Covering a molecule with small reduced density matrices: 6 electrons in 6 orbitals of the molecule N=C=CN with its C3–N4 bond stretched to 2.50 Å

The molecule C₂H₄N₂ (SMILES N=C=CN, with its heavy atoms numbered from the left), with its C3–N4 bond stretched from 1.42 to 2.50 Å. Bond lengths in Å: C2–C3 1.30; C3–H6 1.08. We keep 6 electrons in 6 atom-centred combinations of RHF/6-31G* orbitals, and freeze the other 24. They are 1 = sp(C3→H6), 2 = s(H6), 3 = sp(C3→N4), 4 = p(N4→C3), 5 = p(C2), 6 = p(C3).

H = Σ h_pq E_pq + ½ Σ (pq|rs)(E_pq E_rs − δ_qr E_ps), where E_pq = a_p†a_q + b_p†b_q, and a and b annihilate up and down electrons. Our bounds are for this finite model, defined by these rounded integrals, with h_pq = h_qp, (pq|rs) = (qp|rs) = (rs|pq) and all others zero. Repulsion integrals under 2 were replaced by their mean field. All energies are in millihartree.
h11 = −2699, h22 = −2002, h33 = −2450, h44 = −1562, h55 = −1679, h66 = −2379, h12 = −421, h13 = −57, h14 = −2, h15 = 3, h16 = 4, h23 = 26, h24 = −13, h25 = 1, h26 = 3, h34 = −50, h35 = −4, h36 = −1, h45 = −1, h46 = 3, h56 = −187
(11|11) = 823, (11|22) = 504, (11|33) = 565, (11|44) = 228, (11|55) = 316, (11|66) = 600, (22|22) = 814, (22|33) = 342, (22|44) = 177, (22|55) = 236, (22|66) = 370, (33|33) = 626, (33|44) = 285, (33|55) = 315, (33|66) = 525, (44|44) = 662, (44|55) = 173, (44|66) = 226, (55|55) = 621, (55|66) = 344, (66|66) = 589
(12|12) = 13, (13|13) = 53, (15|15) = 2, (16|16) = 74, (23|23) = 10, (26|26) = 4, (34|34) = 7, (35|35) = 3, (36|36) = 42, (56|56) = 8
(11|12) = 5, (11|14) = 4, (11|23) = −2, (11|24) = −2, (11|34) = −21, (11|36) = 4, (11|56) = −9, (22|12) = 16, (22|13) = −10, (22|14) = 5, (22|23) = −40, (22|24) = −3, (22|34) = −7, (22|36) = 2, (33|12) = −13, (33|13) = 22, (33|23) = 25, (33|34) = −13, (33|56) = −4, (44|13) = 16, (44|14) = −2, (44|23) = 11, (44|24) = 4, (44|34) = −21, (55|12) = −3, (55|13) = −27, (55|23) = 7, (55|24) = −4, (55|36) = 2, (55|56) = −6, (66|12) = −9, (66|14) = 2, (66|16) = −3, (66|23) = 12, (66|24) = −2, (66|34) = −14
(12|23) = −4, (13|14) = −5, (13|56) = −5, (15|16) = −7, (15|36) = −4, (16|26) = 3, (16|35) = −6, (16|36) = 21, (26|36) = 2, (35|36) = −3

We want to raise a lower bound on the energy E of the lowest singlet by treating small clusters of orbitals exactly. Which clusters should they be, and how much does it matter that they agree where they overlap? The variational 2-RDM (two-electron reduced density matrix) lower bound, or bootstrap, is a semidefinite program. Its unknowns are the one- and two-body moments (expectation values), and it minimizes ⟨H⟩ under conditions that the true state meets. The moments that it finds, the minimizer, need not be those of any state. They can be taken real, and averaged over spin rotations. We start with the sum rules ⟨N⟩ = 6, ⟨E_pq N⟩ = 6⟨E_pq⟩ and ⟨S²⟩ = 0, and with ⟨O†O⟩ ≥ 0 for every O that removes two electrons (the P condition), adds two (Q) or moves one (G). At each step we try several further conditions, and keep the cheapest that gains at least three quarters as much as the best.

For orbital 1, say, α1 = a1†a1, β1 = b1†b1, α1′ = 1 − α1, n1 = E11, m1 = 2 − n1, q1 = n1 − 1, S1 is its spin, and s1 projects on single occupation. A configuration lists the number of electrons in each orbital. The upper bound comes from a trial state, here the lowest singlet eigenvector, at −8786.312. Its main configurations, with their weights rounded down, are 111111 29.4%, 201111 14.9%, 111102 11.4%, 021111 7.0%, 111120 5.2%, 201102 5.0%. Numbers are computed in floating point unless they are called proved. Proved bounds are rounded outwards. Unproved energies and gains can be off by 1 in their last digit, as we round them so that they add up. Working uses the printed numbers, an expectation value given without working uses the unrounded moments, and a 0 may be a small number rounded.

Step 1. P, Q and G give −8792.541, which leaves a gap of 6.229. We show a few of the moments, rounded, in units of 10⁻⁴. We mostly pick ones that differ a lot from the trial state's, or that a test below depends on.
moment | meaning | trial state | minimizer
S2·S4 | spin correlation of s(H6) and p(N4→C3) | 92 | 161
S3·S6 | spin correlation of sp(C3→N4) and p(C3) | 370 | 486
S4·S5 | spin correlation of p(N4→C3) and p(C2) | 375 | 503
S4·S6 | spin correlation of p(N4→C3) and p(C3) | −421 | −534
S5·S6 | spin correlation of p(C2) and p(C3) | −4703 | −4798
E31 | an electron from sp(C3→H6) to sp(C3→N4) | 570 | 561
E61² | a pair from sp(C3→H6) to p(C3) | −72 | −144
Against the trial state, the minimizer changes the terms of H that move no electrons by −9.63. Among the others, it saves most on moving an electron from sp(C3→H6) to sp(C3→N4) (−0.62), then a pair from sp(C3→H6) to p(C3) (−0.53), then a pair from sp(C3→H6) to sp(C3→N4) (−0.33).

Erdahl's T1 condition is ⟨O†O + OO†⟩ ≥ 0 for any sum O of products of three annihilators. The three-body terms cancel. T2 is like T1, but for products of a creator followed by two annihilators. The negative eigenvalues of the whole T1 matrix, over spin orbitals, add up to −1683 in those units, with most weight on products of the orbitals 456 (8%), 345 (8%), 356 (7%) and 346 (7%). Those of T2 add up to −7861, led by 3†46 (3%), 4†35 (3%), 5†56 (3%) and 3†34 (3%).

To find the numbered tests, we scan thousands of simple inequalities at the minimizer, and pick a few that it breaks, favouring short ones with a large estimated gain.

(1) This tests the amplitude for moving two electrons from sp(C3→N4) and p(C2) to p(N4→C3) and p(C3) with the T2 operators u = E36a5, v = E35a6 and w = E45a5, writing (u,v) for ⟨u†v + vu†⟩.
(u,u) = ⟨½ − ½ q3q5 − ½ q3q6 + ½ q5q6 − 2 S3·S6⟩ = 5000 − ½(191) − ½(−197) + ½(−3550) − 2(486) = 2256
(v,v) = ⟨½ − ½ q3q5 − ½ q3q6 + ½ q5q6 − 2 S3·S5⟩ = 5000 − ½(191) − ½(−197) + ½(−3550) − 2(−506) = 4240
(w,w) = ⟨½ − ½ s5 − ½ q4q5⟩ = 5000 − ½(6446) − ½(−209) = 1881.5
(u,v) = ⟨−¼ + ¼ q3q5 + ¼ q3q6 − ¼ q5q6 + S3·S5 + S3·S6 − S5·S6⟩ = −2500 + ¼(191) + ¼(−197) − ¼(−3550) + (−506) + 486 − (−4798) = 3164
(u,w) = ⟨½ E63E45⟩ = ½(−3608) = −1804
(v,w) = ⟨−½ E43E65 − ½ E63E45⟩ = −½(7906) − ½(−3608) = −2149
For O = 7u − 4v + 2w, (O,O) = 49(2256) + 16(4240) + 4(1881.5) − 56(3164) + 28(−1804) − 16(−2149) = −7402, which is impossible. The trial state gives 2890.

(2) This tests the amplitude for moving two electrons from sp(C3→N4) and p(C2) to p(N4→C3) and p(C3) with the T1 operators u = b3a5a6, v = a3a5b6 and w = a4a6b6.
(u,u) = ⟨β3α5α6 + β3′α5′α6′⟩ = ⟨¼ + ¼ q3q5 + ¼ q3q6 + ¼ q5q6 − ⅓ S3·S5 − ⅓ S3·S6 + ⅓ S5·S6⟩ = 2500 + ¼(191) + ¼(−197) + ¼(−3550) − ⅓(−506) − ⅓(486) + ⅓(−4798) ≈ 18.3
(v,v) = ⟨α3α5β6 + α3′α5′β6′⟩ = ⟨¼ + ¼ q3q5 + ¼ q3q6 + ¼ q5q6 + ⅓ S3·S5 − ⅓ S3·S6 − ⅓ S5·S6⟩ = 2500 + ¼(191) + ¼(−197) + ¼(−3550) + ⅓(−506) − ⅓(486) − ⅓(−4798) ≈ 2880
(w,w) = ⟨α4α6β6 + α4′α6′β6′⟩ = ⟨½ − ½ s6 + ½ q4q6⟩ = 5000 − ½(6441) + ½(208) = 1883.5
(u,v) = ⟨−a3†b6†b3a6⟩ = ⟨⅔ S3·S6⟩ = ⅔(486) = 324
(u,w) = ⟨a4†b6†b3a5⟩ = ⟨⅙ E43E65 + ⅓ E63E45⟩ = ⅙(7906) + ⅓(−3608) = 115
(v,w) = ⟨a4†a6†a5a3⟩ = ⟨⅙ E43E65 − ⅙ E63E45⟩ = ⅙(7906) − ⅙(−3608) = 1919
For O = 15u − 3v + 2w, (O,O) = 225(18.3) + 9(2880) + 4(1883.5) − 90(324) + 60(115) − 12(1919) = −7716.5, which is impossible. The trial state gives 2550.

We can ask that a few orbitals have a positive reduced density matrix, with only the electron numbers and spins that the other orbitals can complete. Its higher moments are new unknowns, shared with any other condition on those orbitals.
A condition's cost is its number of Lagrange multipliers: one for an equation or inequality, and r(r + 1)/2 for each spin block with r rows, which makes 2034 for P, Q and G. Its least eigenvalue is that of its matrix at the current minimizer, in the moments' units, with a row for each distinct product of operators. Its gain is the rise in the bound when we add it and solve again. A density matrix has a row for each allowed state. Higher moments are chosen to make the least eigenvalue as large as possible, even where kept conditions share them.
We rank the small sets of orbitals by an estimate of their gain, and try the leading ones and a few others. Once we have kept two sets of four orbitals, we rank only sets of three, and try a set of four only if a test points to it or it was a runner-up in the last step.
condition | cost | least eigenvalue | gain
density matrix of {1,2,3} | 105 | −1.8 | 0.485
density matrix of {1,3,5} | 105 | 47 | 0.000
density matrix of {3,5,6} | 105 | −3.8 | 0.479
density matrix of {4,5,6} | 105 | −3.6 | 0.510
density matrix of {1,3,5,6} | 860 | −1.7 | 2.594
density matrix of {3,4,5,6} | 860 | −2.8 | 1.708
We keep the density matrix of {1,3,5,6}, and the gap falls to 3.635.

T2′ extends T2 by letting each of its two squares add its own single annihilators, on any of the same orbitals, to O. Braces limit O to some orbitals. Doublet or quartet limits O to that spin. An independent density matrix keeps its higher moments to itself, which matters only if it has two or more orbitals in common with another. Three-positivity is ⟨O†O⟩ ≥ 0 for every O with terms of degree one and three, with the three-body moments as new unknowns.
How much of that density matrix was needed? Each of these follows from it, and is tried in its place.
condition | cost | least eigenvalue | gain | part of its gain
T1 on {1,3,5,6} | 220 | −34 | 0.521 | 20%
quartet T2 on {1,3,5,6} | 300 | −29 | 0.607 | 23%
density matrices of {1,3,5}, {1,3,6}, {1,5,6} and {3,5,6} | 420 | −3.8 | 0.705 | 27%
independent density matrices of {1,3,5}, {1,3,6}, {1,5,6} and {3,5,6} | 420 | – | 0.592 | 23%
T2′ on {1,3,5,6} | 2928 | −76 | 2.013 | 78%
T1 on {1,3,5,6} plus T2′ on {1,3,5,6} | 3148 | – | 2.013 | 78%
three-positivity on {1,3,5,6} | 5732 | −79 | 2.330 | 90%

Step 2.
moment | meaning | trial state | minimizer
S1·S3 | spin correlation of sp(C3→H6) and sp(C3→N4) | 134 | 238
S2·S4 | spin correlation of s(H6) and p(N4→C3) | 92 | 199
S4·S5 | spin correlation of p(N4→C3) and p(C2) | 375 | 403
E61² | a pair from sp(C3→H6) to p(C3) | −72 | −130
E63E45 | electrons from sp(C3→N4) to p(C3) and from p(C2) to p(N4→C3) | −3570 | −3795

(3) This tests the amplitude for moving two electrons from sp(C3→N4) and p(C2) to p(N4→C3) and p(C3) with the T1 operators u = a4b4a6, v = a3a4b5 and w = a3b4a5.
(u,u) = ⟨α4β4α6 + α4′β4′α6′⟩ = ⟨½ − ½ s4 + ½ q4q6⟩ = 1033
(v,v) = ⟨α3α4β5 + α3′α4′β5′⟩ = ⟨¼ + ¼ q3q4 + ¼ q3q5 + ¼ q4q5 + ⅓ S3·S4 − ⅓ S3·S5 − ⅓ S4·S5⟩ = 43
(w,w) = ⟨α3β4α5 + α3′β4′α5′⟩ = ⟨¼ + ¼ q3q4 + ¼ q3q5 + ¼ q4q5 − ⅓ S3·S4 + ⅓ S3·S5 − ⅓ S4·S5⟩ = 3763
(u,v) = ⟨a6†b4†b5a3⟩ = ⟨⅙ E43E65 + ⅓ E63E45⟩ = 90
(u,w) = ⟨a4†a6†a5a3⟩ = ⟨⅙ E43E65 − ⅙ E63E45⟩ = 1987
(v,w) = ⟨−a4†b5†b4a5⟩ = ⟨⅔ S4·S5⟩ = 269
For O = 5u + 4v − 3w, (O,O) = 25(1033) + 16(43) + 9(3763) + 40(90) − 30(1987) − 24(269) = −2086, which is impossible. The trial state gives 1747.

condition | cost | least eigenvalue | gain if independent | gain
density matrix of {1,2,3} | 105 | −2.3 | 0.715 | 0.728
density matrix of {1,2,4} | 105 | −3.0 | – | 0.613
density matrix of {1,2,5} | 105 | −0.58 | 0.149 | 0.183
density matrix of {1,3,4} | 105 | −2.3 | 0.427 | 0.455
density matrix of {4,5,6} | 105 | 0.17 | 0.000 | 0.002
density matrix of {1,2,3,4} | 860 | −1.7 | 2.051 | 2.087
density matrix of {1,2,3,6} | 860 | −0.86 | 2.044 | 2.070
density matrix of {3,4,5,6} | 860 | −2.9 | 0.649 | 0.848
We keep the density matrix of {1,2,3,4}, and the gap falls to 1.548.

Step 3.
moment | meaning | trial state | minimizer
S1·S5 | spin correlation of sp(C3→H6) and p(C2) | −187 | −212
S1·S6 | spin correlation of sp(C3→H6) and p(C3) | 174 | 201
E61² | a pair from sp(C3→H6) to p(C3) | −72 | −110
E43q6 | an electron from sp(C3→N4) to p(N4→C3), times excess electrons in p(C3) | 1086 | 1255
E63E45 | electrons from sp(C3→N4) to p(C3) and from p(C2) to p(N4→C3) | −3570 | −3845

The negative eigenvalues of T1 add up to −1202, led by 446 (9%), 335 (9%), 345 (8%) and 346 (7%). Those of T2 add up to −5456, led by 3†46 (6%), 4†35 (6%), 4†46 (3%) and 4†45 (3%).

(4) This tests the amplitude for moving two electrons from sp(C3→N4) and p(C2) to p(N4→C3) and p(C3) with the T2 operators u = E54a4, v = E63a4 and w = E63a3.
(u,u) = ⟨½ − ½ s4 − ½ q4q5⟩ = 1042
(v,v) = ⟨½ + ½ q3q4 − ½ q3q6 − ½ q4q6 − 2 S3·S6⟩ = 3355
(w,w) = ⟨½ − ½ s3 − ½ q3q6⟩ = 1081
(u,v) = ⟨½ E63E45⟩ = −1922
(u,w) = 0
(v,w) = ⟨−½ E43m3 − ½ E43q6 − ½ E63E46⟩ = −351
For O = 5u + 3v + w, (O,O) = 25(1042) + 9(3355) + 1081 + 30(−1922) + 10(0) + 6(−351) = −2440, which is impossible. The trial state gives 1306.

condition | cost | least eigenvalue | gain if independent | gain
density matrix of {1,2,6} | 105 | −0.87 | 0.026 | 0.115
density matrix of {2,3,5} | 105 | 49 | 0.000 | 0.000
density matrix of {3,4,5} | 105 | −1.4 | 0.154 | 0.204
density matrix of {4,5,6} | 105 | −0.20 | 0.000 | 0.029
density matrix of {1,2,3,6} | 860 | −0.64 | 0.550 | 0.695
density matrix of {3,4,5,6} | 860 | −4.1 | 0.414 | 0.511
The last addition has raised the gain of the density matrix of {4,5,6} from 0.002 to 0.029. We keep the density matrix of {1,2,3,6}, and the gap falls to 0.853.

Step 4.
moment | meaning | trial state | minimizer
q4q5 | excess electrons in p(N4→C3) times excess electrons in p(C2) | −177 | −228
q4q6 | excess electrons in p(N4→C3) times excess electrons in p(C3) | 174 | 224
E43 | an electron from sp(C3→N4) to p(N4→C3) | 7685 | 7677
E63² | a pair from sp(C3→N4) to p(C3) | −38 | −52
E63E45 | electrons from sp(C3→N4) to p(C3) and from p(C2) to p(N4→C3) | −3570 | −3875
Against the trial state, the minimizer changes the terms of H that move no electrons by −1.31. Among the others, it saves most on moving an electron from sp(C3→N4) to p(N4→C3) (−0.36).

(5) This tests the amplitude for moving two electrons from sp(C3→N4) and p(C2) to p(N4→C3) and p(C3) with the T2 operators u = E54a4, v = E63a4 and w = E64a4.
(u,u) = ⟨½ − ½ s4 − ½ q4q5⟩ = 1041
(v,v) = ⟨½ + ½ q3q4 − ½ q3q6 − ½ q4q6 − 2 S3·S6⟩ = 3362
(w,w) = ⟨½ − ½ s4 − ½ q4q6⟩ = 815
(u,v) = ⟨½ E63E45⟩ = −1938
(u,w) = ⟨−½ E65q4⟩ = −14
(v,w) = ⟨½ E43n4 + ½ E63E46⟩ = −287
For O = 5u + 3v + w, (O,O) = 25(1041) + 9(3362) + 815 + 30(−1938) + 10(−14) + 6(−287) = −2904, which is impossible. The trial state gives 1279.

condition | cost | least eigenvalue | gain if independent | gain
density matrix of {1,2,5} | 105 | 0.05 | 0.000 | 0.000
density matrix of {1,4,5} | 105 | 50 | 0.000 | 0.000
density matrix of {3,4,5} | 105 | −0.84 | 0.176 | 0.282
density matrix of {3,4,6} | 105 | −1.4 | 0.208 | 0.309
density matrix of {4,5,6} | 105 | −0.02 | 0.000 | 0.021
density matrix of {3,4,5,6} | 860 | −4.6 | 0.379 | 0.464
The last addition has raised the gain of the density matrix of {3,4,5} from 0.204 to 0.282. We keep the density matrix of {3,4,5,6}, and the gap falls to 0.389.

In one more step we solve with 4 conditions, but find none that narrows the gap, so we stop.

These four additions cost 3440. Leaving out each addition in turn would lose 0.665, 0.540, 0.648 and 0.464. For comparison, P, Q and G would leave 3.672 with the density matrices of all triples at a cost of 2100, or 1.126 with all of T1 at a cost of 2695, or 0.133 with all of T2′ at a cost of 30201.

For the conditions that we kept, the Lagrange multipliers write H as a constant plus terms with nonnegative expectation values (a sum-of-squares certificate, too long to print). Rounding them and the trial state, checking in exact arithmetic and rounding the result outwards proves −8786.701 ≤ E ≤ −8786.311.
Evaluating the certificate in the trial state shows where the remaining gap is, rounded so as to add up: 0.002 in P, 0.006 in Q, 0.206 in G, 0.019 in the density matrix of {1,3,5,6}, 0.034 in the density matrix of {1,2,3,4}, 0.028 in the density matrix of {1,2,3,6} and 0.094 in the density matrix of {3,4,5,6}.